A wire network of five cells at flux 1/2 per square

1 1 1 · ·
· 1 1 1 ·
· 2 1 1 3
4 2 5 · ·

Equal digits mark the unit squares of one cell, and thin wires follow the cells' outlines. With f = 1/2 flux quanta per square, bound the lowest eigenvalue λ of (−i d/ds − a)², where a is the vector potential along a wire and junctions are Kirchhoff. In a superconductor, λ sets the Little–Parks shift of Tc.

Bounds are rounded outwards (lower ones down, upper ones up). Percentages come from the printed bounds.

From the picture's lower left corner, the junctions are at A(1, 2), B(4, 2), C(1, 1), D(2, 1), E(3, 1), F(4, 1), G(1, 0), H(2, 0). A ring of length P whose flux is δ from an integer costs at least (2πδ/P)². Share out each wire's kinetic energy among rings:

cells enclosed | wires | P | flux | level | share | share×level ≥
3 | BF BF′ | 4 | 1/2 | π²/16 | 1/2 | 0.3084
4 | CG CG′ | 4 | 1/2 | π²/16 | 1/2 | 0.3084
5 | DE DH EH | 4 | 1/2 | π²/16 | 1/2 | 0.3084
1, 3 | AB AD BF′ DE EF | 16 | 9/2 | π²/256 | 1/2 | 0.0192
2, 4 | AC AD CG′ DH GH | 8 | 3/2 | π²/64 | 1/2 | 0.0771
1, 2, 5 | AB AC BF CG EF EH GH | 16 | 11/2 | π²/256 | 1/2 | 0.0192

No wire's shares may exceed 1 in all, and each wire collects share×level from every ring through it. The phase θ is for later.

wire | cells beside it | ℓ | θ = 2πf∫x dy | share used | cost per probability
AB | 1 | 9 | −6π | 1 | 0.0192 + 0.0192 = 0.0384
AC | 2 | 1 | −π | 1 | 0.0771 + 0.0192 = 0.0963
AD | 1, 2 | 2 | −2π | 1 | 0.0192 + 0.0771 = 0.0963
BF | 1, 3 | 1 | −4π | 1 | 0.3084 + 0.0192 = 0.3276
BF′ | 3 | 3 | −5π | 1 | 0.3084 + 0.0192 = 0.3276
CG | 2, 4 | 1 | −π | 1 | 0.3084 + 0.0192 = 0.3276
CG′ | 4 | 3 | 0 | 1 | 0.3084 + 0.0771 = 0.3855
DE | 1, 5 | 1 | 0 | 1 | 0.3084 + 0.0192 = 0.3276
DH | 2, 5 | 1 | −2π | 1 | 0.3084 + 0.0771 = 0.3855
EF | 1 | 1 | 0 | 1 | 0.0192 + 0.0192 = 0.0384
EH | 5 | 2 | −3π | 1 | 0.3084 + 0.0192 = 0.3276
GH | 2 | 1 | 0 | 1 | 0.0771 + 0.0192 = 0.0963

The cheapest wire bounds the whole, so λ ≥ 0.0384, set by AB and EF. From above, London's trial state has constant modulus. If its phase winds (4, 1, 0, 0, 1) times around the cells, its loop currents 2πj obey Kirchhoff's equations, with lengths as resistances and winding − flux as the source:

14j₁ − 2j₂ − j₃ − j₅ = 4 − 4
−2j₁ + 6j₂ − j₄ − j₅ = 1 − 1
−j₁ + 4j₃ = −1/2
−j₂ + 4j₄ = −1/2
−j₁ − j₂ + 4j₅ = 1 − 1/2

Thus j = (0, 0, −1, −1, 1)/8, and Σj×(right side) = 3/16. Times 4π², over the total length 26, this gives λ ≤ 0.2848. The windings (4, 1, 0, 1, 0) give the next-lowest value, 0.2923.

Solving on each wire gives an exact count. The levels below k² number Σ⌊kℓ/π⌋ plus the negative pivots of the Hermitian matrix with diagonal Σ cot kℓ and off-diagonals −Σexp(iθ)/sin kℓ.

Here every kℓ is below π, so only the pivots count.

k | pivots, A to H | count
0.2734 | 3.97, 2.63, 3.78, 6.31, 6.60, 2.05, 4.84, 0.076 | 0
0.2735 | 3.97, 2.62, 3.77, 6.30, 6.60, 2.02, 4.79, −0.075 | 1

The count gives 0.074747 ≤ λ ≤ 0.074803. The rings reach 51% of that upper bound, and London's exceeds it by 281%.

The three methods at this and other fields:

flux f | rings' bound, best shares | λ | London's bound | windings
1/16 | 0.0155 | 0.0297 to 0.0298 | 0.0310 | (1, 0, 0, 0, 0)
1/8 | 0.0233 | 0.0384 to 0.0385 | 0.0492 | (1, 0, 0, 0, 0)
3/16 | 0.0387 | 0.0606 to 0.0607 | 0.107 | (2, 0, 0, 0, 0)
1/4 | 0.0331 | 0.0611 to 0.0612 | 0.111 | (2, 1, 0, 0, 0)
3/8 | 0.0282 | 0.0707 to 0.0708 | 0.165 | (3, 1, 0, 0, 0)
1/2 | 0.0385 | 0.074747 to 0.074803 | 0.285 | (4, 1, 0, 0, 1)